29 free fermions in a dodecomino

· · · A · ·
· · B C D E
· · F G H I
J K L · · ·

A to L are unit squares. Spinless fermions fill the lowest 29 levels λₙ of the continuum −∇² in their union, which has hard walls. Bound each level and the total energy. Which level is sin πx sin πy?

Bounds are rounded outwards (lower ones down, upper ones up). Gaps and percentages come from the printed bounds.

With area 12, the Li–Yau bound on the sum is 2π×29²/12 ≥ 440.3. Cutting the region into rectangles, and freeing each side that isn't entirely wall, lowers every level. A rectangle's levels are π² times the sum of (half-waves/length)² along x and y:

piece | size | hard on | levels/π²
A | 1×1 | left, right, top | 1 + (1/2)² = 5/4; 1 + (3/2)² = 13/4; too high: 2² + (1/2)² = 17/4
BF | 1×2 | left, top | (1/2)² + (1/4)² = 5/16; (1/2)² + (3/4)² = 13/16; (1/2)² + (5/4)² = 29/16; (3/2)² + (1/4)² = 37/16; (3/2)² + (3/4)² = 45/16; (1/2)² + (7/4)² = 53/16; too high: (3/2)² + (5/4)² = 61/16
CDEGHI | 3×2 | right, bottom | (1/6)² + (1/4)² = 13/144; (1/2)² + (1/4)² = 5/16; (1/6)² + (3/4)² = 85/144; (5/6)² + (1/4)² = 109/144; (1/2)² + (3/4)² = 13/16; (5/6)² + (3/4)² = 181/144; (7/6)² + (1/4)² = 205/144; (1/6)² + (5/4)² = 229/144; (1/2)² + (5/4)² = 29/16; (7/6)² + (3/4)² = 277/144; (5/6)² + (5/4)² = 325/144; (3/2)² + (1/4)² = 37/16; (3/2)² + (3/4)² = 45/16; (7/6)² + (5/4)² = 421/144; (1/6)² + (7/4)² = 445/144; (1/2)² + (7/4)² = 53/16; too high: (11/6)² + (1/4)² = 493/144
JK | 2×1 | left, bottom, top | (1/4)² + 1 = 17/16; (3/4)² + 1 = 25/16; (5/4)² + 1 = 41/16; too high: (1/4)² + 2² = 65/16
L | 1×1 | right, bottom | (1/2)² + (1/2)² = 1/2; (1/2)² + (3/2)² = 5/2; (3/2)² + (1/2)² = 5/2; too high: (3/2)² + (3/2)² = 9/2

Hard partitions raise every level:

piece | size | levels/π²
A | 1×1 | 1 + 1 = 2; too high: 1 + 2² = 5
BCDEFGHI | 4×2 | (1/4)² + (1/2)² = 5/16; (1/2)² + (1/2)² = 1/2; (3/4)² + (1/2)² = 13/16; (1/4)² + 1 = 17/16; (1/2)² + 1 = 5/4; 1 + (1/2)² = 5/4; (3/4)² + 1 = 25/16; (5/4)² + (1/2)² = 29/16; 1 + 1 = 2; (1/4)² + (3/2)² = 37/16; (1/2)² + (3/2)² = 5/2; (3/2)² + (1/2)² = 5/2; (5/4)² + 1 = 41/16; (3/4)² + (3/2)² = 45/16; 1 + (3/2)² = 13/4; (3/2)² + 1 = 13/4; (7/4)² + (1/2)² = 53/16; (5/4)² + (3/2)² = 61/16; (1/4)² + 2² = 65/16; (7/4)² + 1 = 65/16; (1/2)² + 2² = 17/4; 2² + (1/2)² = 17/4; too high: (3/2)² + (3/2)² = 9/2
JKL | 3×1 | (1/3)² + 1 = 10/9; (2/3)² + 1 = 13/9; 1 + 1 = 2; (4/3)² + 1 = 25/9; (5/3)² + 1 = 34/9; (1/3)² + 2² = 37/9; too high: (2/3)² + 2² = 40/9

Crouzeix–Raviart levels μₙ on triangles of diameter at most h give 1/λₙ ≤ 1/μₙ + (0.1893h)² (Liu). This proves λ₃₄ ≥ 44.8, which lets the Lehmann–Goerisch method turn 33 piecewise polynomial Ritz functions into lower bounds. Level by level, there are four lower bounds and two upper ones:

n | ≥ cut | ≥ enclosing 6×4 box | ≥ Liu | ≥ Lehmann | ≤ Ritz | ≤ partitioned
1 | 0.89 | 0.89 | 2.84 | 2.8552 | 2.8553 | 3.09
2 | 3.08 | 1.71 | 4.70 | 4.7217 | 4.7218 | 4.94
3 | 3.08 | 2.74 | 7.44 | 7.4912 | 7.4913 | 8.02
4 | 4.93 | 3.08 | 8.75 | 8.8233 | 8.8235 | 10.49
5 | 5.82 | 3.56 | 9.68 | 9.7701 | 9.7702 | 10.97
6 | 7.47 | 4.93 | 11.48 | 11.5524 | 11.5525 | 12.34
7 | 8.01 | 5.00 | 12.25 | 12.3132 | 12.3133 | 12.34
8 | 8.01 | 5.82 | 12.32 | 12.4030 | 12.4031 | 14.26
9 | 10.48 | 6.64 | 14.24 | 14.3418 | 14.3420 | 15.43
10 | 12.33 | 6.85 | 15.48 | 15.5844 | 15.5845 | 17.89
11 | 12.40 | 7.47 | 17.47 | 17.6017 | 17.6018 | 19.74
12 | 14.05 | 8.01 | 18.01 | 18.1495 | 18.1496 | 19.74
13 | 15.42 | 9.32 | 19.60 | 19.7392 | 19.7393 | 19.74
14 | 15.69 | 9.93 | 21.49 | 21.7318 | 21.7320 | 22.83
15 | 17.88 | 10.14 | 22.83 | 23.0986 | 23.0988 | 24.68
16 | 17.88 | 10.48 | 24.24 | 24.5149 | 24.5151 | 24.68
17 | 18.98 | 10.96 | 24.43 | 24.6891 | 24.6893 | 25.30
18 | 22.27 | 12.33 | 25.02 | 25.2843 | 25.2845 | 27.42
19 | 22.82 | 12.33 | 26.91 | 27.2109 | 27.2113 | 27.76
20 | 22.82 | 12.40 | 28.70 | 29.0661 | 29.0666 | 32.08
21 | 24.67 | 14.05 | 31.06 | 31.4858 | 31.4866 | 32.08
22 | 24.67 | 14.25 | 31.60 | 32.0817 | 32.0822 | 32.70
23 | 25.29 | 15.42 | 32.41 | 32.9121 | 32.9127 | 37.29
24 | 27.75 | 15.69 | 33.79 | 34.2845 | 34.2858 | 37.63
25 | 27.75 | 15.90 | 35.15 | 35.7275 | 35.7294 | 40.10
26 | 28.85 | 16.51 | 36.59 | 37.2110 | 37.2141 | 40.10
27 | 30.49 | 16.72 | 38.74 | 39.3859 | 39.3915 | 40.58
28 | 32.07 | 17.88 | 39.57 | 40.3412 | 40.3472 | 41.95
29 | 32.69 | 18.16 | 40.18 | 40.9518 | 40.9577 | 41.95

Below, bracketing sums the cut and partitioned columns, and the finer Liu row and the last row sum theirs. The other rows are separate runs. Rows with a polynomial degree use Lehmann–Goerisch and Ritz, on meshes that are plain or graded towards the re-entrant corners. Liu's totals are compared with the last upper bound.

method | size | total ≥ | total ≤ | gap/upper | time
bracketing | 5 and 3 pieces | 498 | 699 | 29% | –
Liu, h = 0.35 | 536 edges | 549.4 | – | 16% | 0.1 s
Liu, h = 0.088 | 9056 edges | 646.9 | – | 1.3% | 1.9 s
degree 2 | 153 functions | no bound, as Ritz value 33 is 49.11 | 696.7 | – | 10 ms
degree 3 | 373 functions | 599 | 660 | 9.2% | 50 ms
degree 3, graded | 781 functions | 617 | 658 | 6.2% | 80 ms
degree 5, graded | 3421 functions | 655.323 | 655.353 | 0.0046% | 0.4 s

The function sin πx sin πy vanishes on every grid line, so 2π² = 19.739… is an exact level. Only the enclosure of λ₁₃ contains it, so it is that level, and simple. It has 12 nodal domains, where Courant's theorem allows 13.